The occupation of 8a″ in trichloroethylene from energy bounds alone

Trichloroethylene, C₂HCl₃, has the SMILES ClC=C(Cl)Cl, whose order numbers its heavy atoms. It is held planar, with these (y, z) in Å: Cl1 (0.27, 2.11), C2 (−0.45, 0.57), C3 (0.26, −0.56), Cl4 (1.97, −0.61), Cl5 (−0.53, −2.08), H on C2 (−1.53, 0.56). Ĥ is the Coulomb Hamiltonian of 30 electrons (34 more are frozen) in 16 orbitals: 15a′² 16a′² 17a′² 18a′² 19a′² 20a′² 21a′² 4a″² 22a′² 5a″² 23a′² 6a″² 24a′² 25a′² 7a″² of Hartree–Fock (RHF) in cc-pVDZ, and the lowest of the 6 virtual combinations closest to the STO-3G space. Its rounded integrals define a finite-basis problem, not the continuum one. Energies are in mEh, with totals counted from E(RHF) = −1454.788 Eh. The Fock levels are 15a′ −1246 (28% on C3), 16a′ −1167 (56% on Cl1), 17a′ −1126 (50% on Cl4), 18a′ −993 (29% on C2), 19a′ −777 (30% on C2), 20a′ −684 (31% on Cl5), 21a′ −649 (29% on Cl1), 4a″ −592 (30% on C3), 22a′ −568 (26% on Cl1), 5a″ −510 (65% on Cl1), 23a′ −501 (47% on Cl5), 6a″ −485 (58% on Cl4), 24a′ −480 (60% on Cl1), 25a′ −458 (41% on Cl4), 7a″ −364 (29% on C2) and 8a″ 220 (47% on C2). Percentages are uncertified weights of orbitals on atoms and, below, of vectors in excitations i → a of the RHF determinant (only the largest are listed).

ψ is the lowest of 81 ¹A′ states (in Cs), and A is the occupation of 8a″, the number of electrons in that orbital. Operators are projected on these states. Enclose ⟨A⟩ in ψ from the concavity of the lowest energy of Ĥ + λA, using a sharp floor under the second level and these trial states, found anew at each λ in fixed orbitals: Ritz vectors in the Hartree–Fock determinant's Krylov spaces. Bounds are rounded outwards. Widths are taken from the printed bounds; other table entries, intermediate steps and diagnostics use unrounded values.

As exceptions, the worked example's bounds on ⟨A⟩, its δ, each λ* and ratios quoted in the text come from the printed numbers. The Ritz bound U is rounded up, and Temple's L down.

The RHF value is 0. A's spectrum lies between A₋ = 0 and A₊ = 2. With ψ as a trial state, the lowest ¹A′ level of Ĥ + λA obeys E₀(λ) ≤ E₀(0) + λ⟨A⟩. So ⟨A⟩ is enclosed by a Ritz bound U ≥ E₀(0) and Temple's L = E − σ²/(β − E) ≤ E₀(±λ), where E and σ are a trial state's mean energy and spread. β is the second level (at λ = 0, 98% 7a″ → 8a″) rounded down, and is proved by an untimed Cholesky factorization after lifting the lowest state. λ is in mEh.

Krylov 4 (4 functions) has U = −27.935. At λ = 50, L = −24.7175 − 7.9844²/(439 + 24.7175) > −24.856, so ⟨A⟩ ≥ (−24.856 + 27.935)/50 ≈ 0.061. At λ = −20, L = −29.4720 − 10.889²/(368 + 29.4720) ≈ −29.771, so ⟨A⟩ ≤ (−27.935 + 29.771)/20 ≈ 0.092.
λ | E | σ | β | L | ⟨A⟩
−100 | −37.781 | 16.4 | 287 | −38.611 | ≤ 0.107
−50 | −32.124 | 12.6 | 338 | −32.553 | ≤ 0.093
−20 | −29.472 | 10.9 | 368 | −29.771 | ≤ 0.092
−10 | −28.683 | 10.4 | 378 | −28.949 | ≤ 0.102
−5 | −28.304 | 10.2 | 383 | −28.555 | ≤ 0.124
0 | −27.935 | 9.92 | 388 | −28.172 | –
10 | −27.226 | 9.49 | 398 | −27.438 | ≥ 0.049
20 | −26.552 | 9.08 | 408 | −26.742 | ≥ 0.059
50 | −24.718 | 7.98 | 439 | −24.856 | ≥ 0.061
100 | −22.171 | 6.54 | 489 | −22.256 | ≥ 0.056
200 | −18.400 | 4.60 | 590 | −18.435 | ≥ 0.047

Summed over excited states, the uncertified curvature −E₀″(0) is χ = 2×0.0473²/515 (95% 5a″ → 8a″) + 2×0.331²/673 (83% 7a″² → 8a″²) + 2×0.143²/952 (52% 4a″ 7a″ → 8a″²) + … ≈ 0.000393. If the uncertainty δ = U − L(0) = 0.237 and χ stayed constant, ±λ would give a width of 2δ/λ + χλ, which is least, 0.027, at λ* = √(0.474/0.000393) ≈ 35. Of the actual 0.031, rounding aside, about 42% comes from curvature, 39% from the errors of L and the rest from the error of U. Upper bounds E cannot replace L: doing so at λ = ±2 would claim [0.07243, 0.07320], and miss the true 0.07365.

For each trial space, trying round λ in a range set by λ*, the excitation gap and A's spread, and with the width in units of 0.0736, the distance from RHF's 0 to the uncertified true 0.0736:
trial | dimension | ms each | δ | λ* | best λ tried | lower | upper | width
RHF | 1 | <0.1 | 59 | 550 | 1000, −200 | A₋ | 0.62 | 8.4
Krylov 2 | 2 | 0.3 | 15 | 280 | 500, −100 | 0.02 | 0.36 | 4.6
Krylov 4 | 4 | 0.5 | 0.24 | 35 | 50, −20 | 0.061 | 0.092 | 0.42
Krylov 6 | 6 | 0.6 | 0.0029 | 3.8 | ±5 | 0.0721 | 0.0753 | 0.043
Krylov 8 | 8 | 0.7 | 0.00015 | 0.87 | ±1 | 0.07329 | 0.07400 | 0.0096

From Krylov 4 to Krylov 8, δ shrinks 1600-fold and the width 44-fold. The largest changes of occupation from RHF are 4a″ −0.020, 7a″ −0.052 and 8a″ +0.074 (uncertified).

Varying C2–C3 (moving its two sides rigidly), with new orbitals but λ kept near its best value above, Krylov 8 gives:
C2–C3 | RHF value | β − U | δ | λ | lower | upper
1.33 Å | 0 | 416 | 0.00015 | ±1 | 0.07329 | 0.07400
1.60 Å | 0 | 347 | 0.00094 | ±1 | 0.1422 | 0.1452
1.80 Å | 0 | 318 | 0.0039 | ±2 | 0.2138 | 0.2213
2.10 Å | 0 | 224 | 0.049 | ±5 | 0.292 | 0.327

So ⟨A⟩ rises at each step from 1.33 Å to 2.10 Å.